Two-sided bounds on the ionization energies of GeSe

GeSe has a bond of 2.16 Å, with z pointing from Ge to Se. Ĥ is the Coulomb Hamiltonian of 10 electrons (56 more are frozen) in 8 orbitals: 13σ² 14σ² 15σ² 7π⁴ of Hartree–Fock (RHF) in cc-pVTZ, and the span of their 3 most occupied MP2 natural virtuals. Its rounded integrals define a finite-basis problem, not the continuum one. Energies are in eV, with totals counted from E(RHF) = −4475.335 Eh. The Fock levels are 13σ −24.05 (77% on Se), 14σ −15.77 (64% on Ge), 15σ −10.02 (55% on Ge), 7π −9.61 (80% on Se), 8π 2.65 (74% on Ge) and 16σ 8.67 (57% on Ge). Percentages are uncertified weights of orbitals on atoms and, below, of vectors in excitations i → a of the RHF determinant (only the largest are listed).

ψ is the lowest of 328 ¹A₁ states (in C₂v). Bound the vertical ionization energies I₁ ≤ I₂ ≤ …, counted within each symmetry, to ²B₂ and ²A₁ states of GeSe⁺ in the same orbitals, with trial spaces of up to n + 1 holes and n particles (1h, 2h1p, …) and sharp floors under higher levels. Bounds are rounded outwards. Widths are taken from the printed bounds; other table entries, intermediate steps and diagnostics use unrounded values.

As exceptions, the intervals for I + ε and comparisons between bounds come from the printed numbers. In the tables, the Ritz value θ₁ is an upper bound, and so is rounded up.

A converged Temple bound fixes ψ's energy at −1.8365. Counted from there, Ritz values θ_j are upper bounds on I_j. Let W be the Gram matrix of their residuals, with W₁₁ = σ₁². Let β_m be level m + 1, rounded down after an untimed diagonalization and proved by a Cholesky factorization, so that I_(m+1) ≥ β_m. If θ_m < β_m, the eigenvalues of the m×m matrix θ_j δ_jk − W_jk/√((β_m − θ_j)(β_m − θ_k)) are lower bounds on I₁ to I_m (Lehmann; Temple for m = 1).

²B₂ has 588 states, beginning with 92% 7π hole, 88% 7π² → 8π, 82% 15σ² → 8π and 90% 7π² → 8π, and β₁ = 14.80, β₂ = 15.59 and β₃ = 15.64. The bare 7π hole has θ = 9.605 + 1.836, and 22% of its variance is from 2h1p terms; its largest part is 22% 15σ 7π² → 8π 16σ. At 4h3p, θ₁ = 9.619, θ₂ = 14.859, W₁₁ = 1.267, W₂₂ = 1.983 and |W₁₂| = 0.3176. Temple gives I₁ ≥ 9.619 − 1.267/(14.80 − 9.619) ≈ 9.37. For m = 2 the diagonal is 9.619 − 1.267/5.971 = 9.41 and 14.859 − 1.983/0.731 = 12.15, and the coupling 0.3176/√(5.971×0.731) = 0.152, so I₁ ≥ 9.39 and I₂ ≥ 12.15.
space | size | ms | θ₁ | σ₁ | I₁ ≥ (m = 1) | I₁ ≥ (m = 2) | I₁ ≥ (m = 3) | I₂ without β₁
1h | 1 | 0.8 | 11.45 | 6.93 | −2.87 | – | – | –
2h1p | 20 | 1 | 10.79 | 5.62 | 2.91 | – | – | ≤ 16.62
3h2p | 117 | 2 | 9.76 | 2.60 | 8.41 | −22.96 | – | [8.62, 15.26]
4h3p | 320 | 7 | 9.62 | 1.13 | 9.37 | 9.39 | – | [12.15, 14.86]
5h4p | 506 | 18 | 9.595 | 0.457 | 9.554 | 9.559 | 5.013 | [14.59, 14.81]
6h5p | 578 | 24 | 9.5909 | 0.0875 | 9.5893 | 9.5895 | 9.5895 | [14.7995, 14.8057]
At 5h4p, m = 3 is 110 times looser than Temple.

²A₁ has 616 states, beginning with 90% 15σ hole, 52% 15σ 7π → 8π, 89% 15σ 7π → 8π and 91% 15σ 7π → 8π, and β₁ = 13.50, β₂ = 14.73 and β₃ = 15.11. The bare 15σ hole has θ = 10.025 + 1.836, and 31% of its variance is from 2h1p terms; its largest part is 28% 15σ 7π² → 8π². At 3h2p, Temple gives I₁ ≥ 9.863 − 2.798²/(13.50 − 9.863) ≈ 7.71.
space | size | ms | θ₁ | σ₁ | I₁ ≥ (m = 1) | I₁ ≥ (m = 2) | I₁ ≥ (m = 3)
1h | 3 | 2 | 11.87 | 7.54 | −22.81 | – | –
2h1p | 26 | 1 | 11.08 | 5.91 | −3.34 | – | –
3h2p | 129 | 3 | 9.87 | 2.80 | 7.71 | −9.81 | –
4h3p | 334 | 10 | 9.74 | 1.73 | 8.93 | 9.01 | 9.10
5h4p | 528 | 19 | 9.672 | 0.493 | 9.608 | 9.623 | 9.626
6h5p | 602 | 27 | 9.669 | 0.241 | 9.652 | 9.656 | 9.657
At 6h5p, m = 3 is 1.4 times as tight as Temple. At 3h2p, m = 2 is 9.1 times looser than Temple.

The best bounds, including those from β, compare with Koopmans' theorem (ε is the Fock level, as rounded) as follows, for the distinct tabulated levels enclosed to within 2 eV:
state | largest part | I | width/I | Koopmans' −ε | I + ε
1 ²B₂ | 92% 7π hole | [9.5895, 9.5909] | 0.015% | 9.61 | [−0.0205, −0.0191]
1 ²A₁ | 90% 15σ hole | [9.657, 9.669] | 0.12% | 10.02 | [−0.363, −0.351]
2 ²B₂ | 88% 7π² → 8π | [14.80, 14.8057] | 0.039% | – | –